The sixth electron miniband of a GaAs/AlGaAs superlattice with ten layers in 45.3 nm

At zero in-plane momentum, an electron's envelope u(z) has H = −(d/dz) p (d/dz) + V, with p = (38.1/m) meV nm² for a relative mass m. These model layers repeat without end:

layer | material | d (nm) | V (meV) | m
1 | Al0.3Ga0.7As | 2.5 | 250 | 0.092
2 | GaAs | 5 | 0 | 0.067
3 | Al0.3Ga0.7As | 3 | 250 | 0.092
4 | GaAs | 7 | 0 | 0.067
5 | Al0.2Ga0.8As | 3 | 165 | 0.084
6 | Al0.1Ga0.9As | 6 | 85 | 0.075
7 | Al0.2Ga0.8As | 3 | 165 | 0.084
8 | GaAs | 7 | 0 | 0.067
9 | Al0.4Ga0.6As | 0.8 | 330 | 0.1
10 | GaAs | 8 | 0 | 0.067

Enclose miniband 6 for all Bloch vectors, in meV.

All bounds are rounded outwards (lower ones down, upper ones up). Widths, gaps and percentages come from the printed bounds.

A free (Neumann) cut lets u jump, so it can only lower the levels. A hard (Dirichlet) one forces u = 0, and can only raise them. Neither leaves any dependence on the Bloch vector. Cutting all ten interfaces leaves boxes with levels V + p(jπ/d)², from j = 0 if free and j = 1 if hard. Here p ≈ 414.13, 568.657, 414.13, 568.657, 453.57, 508.00, 453.57, 568.657, 381.00, 568.657 and pπ²/d² ≈ 653.97, 224.50, 454.14, 114.54, 497.40, 139.27, 497.40, 114.54, 5875.5, 87.694. Rounded outwards, the free levels start 0, 0, 0, 0, 85, 87, 114 and the hard ones 88, 115, 115, 225, 225, 351, 459.

Cutting through the middles of layers 1, 3, 5, 7 and 9 leaves five wells.

between layers | lowest free levels ≥ | lowest hard levels ≤
1 and 3 | 61.7, 237.6 | 93.7, 381.2
3 and 5 | 38.5, 151.5 | 57.0, 230.0, 519.8
5 and 7 | 107.6, 193.1 | 147.4, 335.6
7 and 9 | 30.4, 142.6 | 68.6, 275.8
9 and 1 | 28.3, 132.0, 325.2 | 57.5, 231.6

Sorted, these put miniband 6 in [132.0, 230.0] and miniband 7 above 142.6, which doesn't separate them.

Each level is certified by a count. A layer's solution with end values u and w gives ⟨H − E⟩ = a(u² + w²) − 2buw, where q = √(|E − V|/p), a = pq cot qd and b = pq/sin qd (hyperbolic if E < V). Adding these forms gives an exact Schur complement, a cyclic matrix in which neighbouring interfaces couple by −b (the last by +b if u is antiperiodic). So the levels below E number Σ ⌊qd/π⌋, over layers with E > V, plus that matrix's negative pivots (Wittrick–Williams).

By Floquet theory the bottom of miniband 6 is the sixth antiperiodic level. At E = 151.9, with p and q unrounded in the later columns:

layer | E − V | q | qd | a | b
1 | −98.1 | 0.4867 | 1.217 | 240.32 | 130.88
2 | 151.9 | 0.5168 | 2.584 | −471.50 | 555.60
3 | −98.1 | 0.4867 | 1.460 | 224.53 | 98.94
4 | 151.9 | 0.5168 | 3.618 | 569.72 | −641.06
5 | −13.1 | 0.1699 | 0.510 | 164.07 | 144.83
6 | 66.9 | 0.3629 | 2.177 | −127.91 | 224.38
7 | −13.1 | 0.1699 | 0.510 | 164.07 | 144.83
8 | 151.9 | 0.5168 | 3.618 | 569.72 | −641.06
9 | −178.1 | 0.6837 | 0.547 | 522.82 | 453.31
10 | 151.9 | 0.5168 | 4.135 | 191.59 | −350.83

From the interface before layer 1, the diagonal is 431.91, −231.18, −246.97, 794.25, 733.79, 36.16, 36.16, 733.79, 1092.54, 714.41 and the corner entry −350.83. These rounded entries have pivots 432, −271, 893, 783, 209, −64.1, 821, 708, 512, 0.53, of the same signs as the exact ones, so the count is 3 + 2 = 5 and the bottom is above 151.9.

The top of miniband 6 is the sixth periodic level. At E = 154.2:

layer | E − V | q | qd | a | b
1 | −95.8 | 0.4810 | 1.202 | 238.72 | 131.57
2 | 154.2 | 0.5207 | 2.604 | −496.35 | 577.97
3 | −95.8 | 0.4810 | 1.443 | 222.73 | 99.67
4 | 154.2 | 0.5207 | 3.645 | 537.49 | −613.67
5 | −10.8 | 0.1543 | 0.463 | 161.84 | 145.92
6 | 69.2 | 0.3691 | 2.214 | −140.67 | 234.40
7 | −10.8 | 0.1543 | 0.463 | 161.84 | 145.92
8 | 154.2 | 0.5207 | 3.645 | 537.49 | −613.67
9 | −175.8 | 0.6793 | 0.543 | 522.23 | 453.59
10 | 154.2 | 0.5207 | 4.166 | 180.13 | −346.60

From the interface before layer 1, the diagonal is 418.85, −257.63, −273.62, 760.22, 699.33, 21.17, 21.17, 699.33, 1059.72, 702.36 and the corner entry 346.60. These rounded entries have pivots 419, −299, 844, 748, 196, −87.4, 650, 667, 495, −0.87, of the same signs as the exact ones, so the count is 3 + 3 = 6 and the top is below 154.2.

Bisecting on the same count gives the levels for each choice of cut:

cut at | bottom ≥ | top ≤ | excess over the last row's width | time
every interface | 87 | 351 | 1.2×10⁴% | –
every barrier | 132.0 | 230.0 | 4334% | 1.2 s
middle of layer 1 only | 144.9 | 159.6 | 565% | 0.1 s on average
middle of layer 2 only | 122.3 | 176.5 | 2352% | –
middle of layer 3 only | 151.79 | 154.15 | 6.8% | –
middle of layer 4 only | 124.6 | 171.9 | 2040% | –
middle of layer 5 only | 151.80 | 157.27 | 148% | –
middle of layer 6 only | 122.5 | 170.0 | 2049% | –
middle of layer 7 only | 144.3 | 160.7 | 642% | –
middle of layer 8 only | 125.2 | 162.4 | 1583% | –
middle of layer 9 only | 145.9 | 176.6 | 1289% | –
middle of layer 10 only | 123.2 | 164.9 | 1787% | –
no cut | 151.93 | 154.14 | – | 0.1 s

The free cut in layer 7 loses about 7.6 at the bottom. Adding γu² just after it and subtracting γu² just before it changes nothing in the uncut crystal, but makes the bound 149.63 at γ = 93, 151.92 at γ = 190 and 141.89 at γ = 370 meV nm. These γ are chosen from the uncut crystal's edge state, as about half, once and twice its p(du/dz)/u ≈ 186 there.

With no cut, the bottom is also at most 151.94 and the top at least 154.13, so the width lies in [2.19, 2.21]. Miniband 5 ends in [122.31, 122.32], so the gap below lies in [29.61, 29.63]. Miniband 7 starts in [177.08, 177.09], so the gap above lies in [22.94, 22.96].